Young-diagram inequalities for the SU(3) asymmetric sawtooth chain

For each n ∈ ℤ, the sites aₙ and bₙ have three states (colours), P swaps two sites, and

H = Σₙ [4 P(aₙ, bₙ) + P(bₙ, aₙ₊₁) + 2 P(aₙ, aₙ₊₁)].

Bound the ground-state energy per cell, e, in exact rationals.

Bounds and percentage ranges are rounded outwards (lower ends down, upper ends up). The gap and percentages come from the printed bounds.

Averaged over n, let x = ⟨P(aₙ, bₙ)⟩, y = ⟨P(bₙ, aₙ₊₁)⟩ and z = ⟨P(aₙ, aₙ₊₁)⟩, so that e = 4x + y + 2z. A block here is two groups of sites, with one coupling inside each and one between them. The sum P(A) of all swaps in a group equals Σ(column − row) over the boxes of its Young diagram, which has at most three rows and is written by row lengths. The swaps across are P(A; B) = P(A ∪ B) − P(A) − P(B), and α⊗β → γ gives the diagrams of A, B and A ∪ B. A block's lowest level is a linear inequality on the means, and a linear program combines these.

Single bonds give x ≥ −1, y ≥ −1 and z ≥ −1, so e ≥ −4 − 1 − 2 = −7. Such blocks of three gain nothing in x, y and z alone.

Blocks of four sites:
- P(a₁, b₁, b₂; a₂) is least for [21]⊗[1] → [211], at −2 − 0 = −2, so x + y + z ≥ −2 (the last optimum had −3).
- P(a₁, b₂, a₃; a₂) is least for [21]⊗[1] → [211], at −2 − 0 = −2, so x + 2z ≥ −2 (was −3).
Then e = (5/2)x + (x + y + z) + (1/2)(x + 2z) ≥ −5/2 − 2 − 1 = −11/2 = −5.5. An optimal point is x = −1, y = −1/2, z = −1/2.

Blocks of five sites:
- P(a₁, b₁, b₂, a₃; a₂) is least for [22]⊗[1] → [221], at −2 − 0 = −2, tied with [31]⊗[1] → [311], so x + y + 2z ≥ −2 (was −5/2).
Then e = 3x + (x + y + 2z) ≥ −3 − 2 = −5. An optimal point is x = −1, y = −3/5, z = −1/5. Such blocks of six gain nothing in x, y and z alone.

All two-group blocks of up to six among seven consecutive sites (ordered a₁, b₁, a₂, …), with 12 unknowns, stay at −5.

From above, take products of antisymmetrized blocks. A swap is −1 inside one, and between blocks its mean is the chance of equal colours. Periods of 1, 2, 3 and 4 cells were searched.
- Single sites, repeated every two cells: give colour 1 to a₁, colour 2 to b₁, b₂ and colour 3 to a₂. Then x = 0, y = 0 and z = 0, so e ≤ 0.
- Pairs, repeated every two cells: antisymmetrize a₁b₁ in colours {1, 2} and a₂b₂ in colours {1, 3}. Then x = −1, y = 1/4 and z = 1/4, so e ≤ −13/4 = −3.25.
- Up to three sites: nothing lower was found.

Numerically, weighted clusters of 9 sites certify e ≥ −4.268 (1 s), and a matrix-product state of bond dimension 32 certifies e ≤ −4.186 (2 s). The gap between the rational bounds −5 and −13/4 is 1.75, about 27% of the best upper bound's depth below the infinite-temperature energy of 7/3. By the numerical bounds, the rational lower bound's own error is 41 to 47% of that gap.

The matrix-product state has x = −0.903, y = −0.236 and z = −0.169 (uncertified). Its excess over −5 is the sum of each inequality's slack times its multiplier:

inequality | slack | multiplier | product
x ≥ −1 | 0.097 | 3 | 0.291
x + y + 2z ≥ −2 | 0.523 | 1 | 0.523

These products, from the rounded means, add up to 0.814.

With coupling J on the z bonds, e = 4x + y + Jz. Other blocks then matter too:
- 2P(a₁, a₂; b₁) − P(a₁, a₂) is least for [11]⊗[1] → [111], at 2(−3 + 1) − (−1) = −3, tied with [2]⊗[1] → [21], so 2x + 2y − z ≥ −3.

J | optimal x, y, z | e ≥
0 to 2 | −1, −3/5, −1/5 | −23/5 − (1/5)J
2 to 8 | −1, 0, −1/2 | −4 − (1/2)J
8 to 16 | 0, 0, −1 | −J